Young-diagram inequalities for the SU(3) chain of linear tetramers

For each n ∈ ℤ, the sites aₙ, bₙ, cₙ and dₙ have three states (colours), P swaps two sites, and

H = Σₙ [P(aₙ, bₙ) + P(cₙ, dₙ) − P(bₙ, cₙ) + 2 P(dₙ, aₙ₊₁)].

Bound the ground-state energy per cell, e, in exact rationals.

Bounds and percentage ranges are rounded outwards (lower ends down, upper ends up), but values after ≈ are rounded to the nearest. The gap and percentages come from the printed bounds.

Averaged over n, let x = ⟨P(aₙ, bₙ) + P(cₙ, dₙ)⟩/2, y = ⟨P(bₙ, cₙ)⟩ and z = ⟨P(dₙ, aₙ₊₁)⟩, so that e = 2x − y + 2z. A block here is two groups of sites, with one coupling inside each and one between them. The sum P(A) of all swaps in a group equals Σ(column − row) over the boxes of its Young diagram, which has at most three rows and is written by row lengths. The swaps across are P(A; B) = P(A ∪ B) − P(A) − P(B), and α⊗β → γ gives the diagrams of A, B and A ∪ B. A block's lowest level, averaged over its images under the lattice's symmetries, is a linear inequality on the means, and a linear program combines these.

Single bonds give x ≥ −1, y ≤ 1 and z ≥ −1, so e ≥ −2 − 1 − 2 = −5. Such blocks of three, four, five or six gain nothing in x, y and z alone.

Bring in the uncoupled p = ⟨P(cₙ, aₙ₊₁) + P(dₙ, bₙ₊₁)⟩/2, which must cancel in the end:
- 2P(c₁, a₂; d₁) − P(c₁, a₂) is least for [11]⊗[1] → [111], at 2(−3 + 1) − (−1) = −3, tied with [2]⊗[1] → [21], so 2x + 2z − p ≥ −3.
- P(c₁, b₂; d₁, a₂) is least for [11]⊗[2] → [211], at −2 + 1 − 1 = −2, tied with [2]⊗[11] → [211] and [2]⊗[2] → [22], so x + p ≥ −1.
Then e = (2/3)(2x + 2z − p) + (2/3)(x + p) − y + (2/3)z ≥ −2 − 2/3 − 1 − 2/3 = −13/3 ≈ −4.3333. An optimal point is x = −2/3, y = 1, z = −1, p = −1/3.

All two-group blocks of up to six among seven consecutive sites (ordered a₁, b₁, c₁, d₁, a₂, …), with 15 unknowns, stay at −13/3. The uncoupled p was picked with hindsight, by trying subsets of the means in this program's certificate.

From above, take products of antisymmetrized blocks. A swap is −1 inside one, and between blocks its mean is the chance of equal colours. Periods of 1, 2 and 3 cells were searched.
- Single sites, repeated every cell: give colour 1 to a₁, colour 2 to b₁, c₁ and colour 3 to d₁. Then x = 0, y = 1 and z = 0, so e ≤ −1.
- Pairs, repeated every cell: antisymmetrize d₁a₂ in colours {1, 2}; give colour 3 to b₁, c₁. Then x = 0, y = 1 and z = −1, so e ≤ −3.
- Up to three sites, repeated every two cells: antisymmetrize d₁a₂b₂ in a singlet and c₂d₂a₃ in a singlet; give colour 1 to b₁, c₁. Then x = (2×1/3 − 2×1)/4 = −1/3, y = (1 + 1/3)/2 = 2/3 and z = −1, so e ≤ −10/3 ≈ −3.3333.

Numerically, weighted clusters of 9 sites certify e ≥ −4.002 (0.5 s for the best cluster tried), and a matrix-product state of bond dimension 32 certifies e ≤ −3.959 (2 s). The gap between the rational bounds −13/3 and −10/3 is 1.00, about 20% of the best upper bound's depth below the infinite-temperature energy of 1. By the numerical bounds, the rational lower bound's own error is 33 to 38% of that gap.

The matrix-product state has x = −0.6487, y = 0.8312, z = −0.9157 and p = −0.2525 (uncertified). Its excess over −13/3 is the sum of each inequality's slack times its multiplier:

inequality | slack | multiplier | product
2x + 2z − p ≥ −3 | 0.1237 | 2/3 | 0.0825
x + p ≥ −1 | 0.0988 | 2/3 | 0.0659
y ≤ 1 | 0.1688 | 1 | 0.1688
z ≥ −1 | 0.0843 | 2/3 | 0.0562

These products, from the rounded means, add up to 0.3734.